An acceptor in a spherical valence band without spin–orbit coupling in an exchange field

The Luttinger parameters are γ₁ = 1 and γ₂ = γ₃ = 0.3. With spin-1 matrices J, in effective atomic units, H = 1.1p² − 0.9(p·J)² − 0.05J_z − 1/r. Enclose E, the lowest level with F_z = L_z + J_z = 1 and odd parity, in the 3D continuum.

Bounds are rounded outwards (lower ones down, upper ones up), and each ε up to which W ≥ 0 is proved is rounded down. Gaps and percentages come from the printed numbers.

The bands' inverse masses are 0.4 and 2.2. At p = 0 the states J_z = 1, 0, −1 have energies −0.05, 0 and 0.05, so the lowest edge is E₀ = −0.05. The kinetic energy is ½p·Gp for a 9×9 matrix G, whose symmetric choice has eigenvalues −0.5 (×3), 1.3 (×5) and 4. The momenta commute, so 0.9iε_abc J_c can be added to G_ab for free, which makes them 0.4 (×8) and 5.8.

The kinetic energy is at least 0.2p², and the sector's lowest Coulomb level has n = 2, so E ≥ −1/(2·0.4·2²) − 0.05 ≥ −0.3625. From above, the trial function r e^(−λr) with nℓ, m, spin = 2p, 0, 1 has ⟨H⟩ = 0.38λ² − 0.5λ − 0.05, and λ = 0.66 gives E ≤ −0.2144.

To prove E ≥ ε, show that H − ε has no negative eigenvalue. For a share t of the kinetic energy, write H − ε = [t(p² + λ²)/2 − 1/r] + W. The bracket is diagonal in the Sturmians, which are Coulomb functions with the common exponent λ and ⟨1/r⟩ = 1. Its entries are tλn − 1, with n = radial nodes + ℓ + 1, so only the first few are negative. W is a sum of squares ‖Xψ‖². Projecting each Xψ on a few Sturmians can only lower it, and leaves a finite matrix (Bazley–Fox).

Take t = 0.39, λ = 1.3 and ε = −0.3796, so that W = ½p·(G − 0.39)p + diag(0.00005, 0.05005, 0.10005). Drop the last term, which is positive. Let c₁ to c₉ be ψ's coefficients on (nℓ, m, spin) = (2p, 1, 0), (2p, 0, 1), (3p, 1, 0), (3p, 0, 1), (4p, 1, 0), (4p, 0, 1), (4f, 2, −1), (4f, 1, 0), (4f, 0, 1). The bracket is nonnegative on all others, and on these it gives
  0.014c₁² + 0.014c₂² + 0.521c₃² + 0.521c₄² + 1.028c₅² + 1.028c₆² + 1.028c₇² + 1.028c₈² + 1.028c₉².
Projected on n ≤ 3, the term in p·(G − t)p adds
  0.4016(c₁ + (135/139)c₂ + 0.005396c₃ − 0.3128c₅ − 0.3071c₆ + 1.682c₇ − 1.505c₈ + 0.9214c₉)²
  + 0.02278(c₂ − 0.09238c₃ + 0.09512c₄ − 0.05843c₅ − 0.2561c₆ + 0.8534c₇ − 0.7633c₈ + 0.4674c₉)²
  + 0.006294(c₃ + 0.03180c₄ + (√10/5)c₅ + 0.02011c₆ − 0.2938c₇ + 0.2628c₈ − 0.1609c₉)²
  + 0.006288(c₄ + (√10/5)c₆ − (12√3/73)c₇ + 0.2547c₈ − 0.1559c₉)²
  + 0.003250(c₅)²
  + 0.003250(c₆)²
  + 0.02578(c₇ − 0.5561c₈ + 0.3406c₉)²
  + 0.01460(c₈ − 0.2034c₉)²
  + 0.01096(c₉)².
The sum has the diagonal 0.416, 0.416, 0.528, 0.528, 1.07, 1.07, 2.21, 1.97, 1.39. Eliminating c₉ down to c₁ gives the pivots 1.39, 1.74, 1.56, 1.05, 1.05, 0.527, 0.527, 0.139, 0.046. With no negative pivots, E ≥ −0.3796.

Now every square is projected on n ≤ N + 1 and ℓ ≤ max ℓ + 1. The upper bound is Rayleigh–Ritz's on n ≤ N, with its own λ, and both are checked in interval arithmetic.
N | max ℓ | functions | λ | t | lower | upper | gap/binding | seconds, given λ
2 | 1 | 2 | 1.2 | 0.399 | −0.34271 | −0.3382 | 0.015 | 0.2
3 | 2 | 4 | 1.2 | 0.399 | −0.34201 | −0.3392 | 0.0096 | 0.2
4 | 3 | 9 | 1.2 | 0.399 | −0.341880 | −0.341758 | 4.2e-4 | 0.1
6 | 5 | 22 | 1.2 | 0.399 | −0.3418574 | −0.341838 | 6.6e-5 | 0.2
8 | 6 | 38 | 1.2 | 0.399 | −0.3418532 | −0.3418493 | 1.3e-5 | 0.2
11 | 7 | 74 | 1.2 | 0.399 | −0.34185156 | −0.34185069 | 3.0e-6 | 0.2
15 | 8 | 118 | 1.2 | 0.399 | −0.34185113 | −0.34185093 | 6.9e-7 | 0.3
The binding energy obeys 0.29185093 ≤ E₀ − E ≤ 0.29185113, and relative gaps use its lower end. The earlier lower bounds fall short of the best upper one by 7.1% (heaviest mass) and 13% (the worked projection).

At N = 8 and λ = 1.2, a small t leaves more Sturmians with tλn < 1, and a large t makes W ≥ 0 fail sooner:
t | 1/(tλ) | W ≥ 0 is proved up to ε = | lower
0.04 | 20.8 | −0.0788 | none found
0.1 | 8.33 | −0.1220 | −0.34257
0.2 | 4.17 | −0.1940 | −0.34213
0.39 | 2.14 | −0.3308 | −0.3418605
0.399 | 2.09 | −0.3373 | −0.3418532

The best Ritz function's moments (uncertified), with the first trial's in brackets, are ⟨1/r⟩ ≈ 0.617 (0.330), ⟨r⟩ ≈ 2.03 (3.79), ⟨p²⟩ ≈ 1.54 (0.436), ⟨J_z⟩ ≈ 0.663 (1.00) and ⟨J_z²⟩ ≈ 0.668 (1.00). The weights of ℓ = 1, 3 and 5 are 0.9929, 0.0070 and 1.1e-7.

Other levels, bounded the same way:
sector | level | lower | upper | level − E ≥ | ≤
F_z = 1, even | 1 | −0.91020 | −0.91013 | −0.56835 | −0.56827
F_z = 0, even | 1 | −0.87116 | −0.87109 | −0.52931 | −0.52923
F_z = 0, odd | 1 | −0.32075 | −0.32073 | 0.02110 | 0.02113

Varying the coefficient of −J_z:
coefficient of −J_z | E₀ | binding at least | at most
0 | 0 | 0.31249 | 0.31252
0.025 | −0.025 | 0.30115 | 0.30116
0.05 | −0.05 | 0.29185 | 0.29186
0.1 | −0.1 | 0.27774 | 0.27776
0.2 | −0.2 | 0.25978 | 0.25979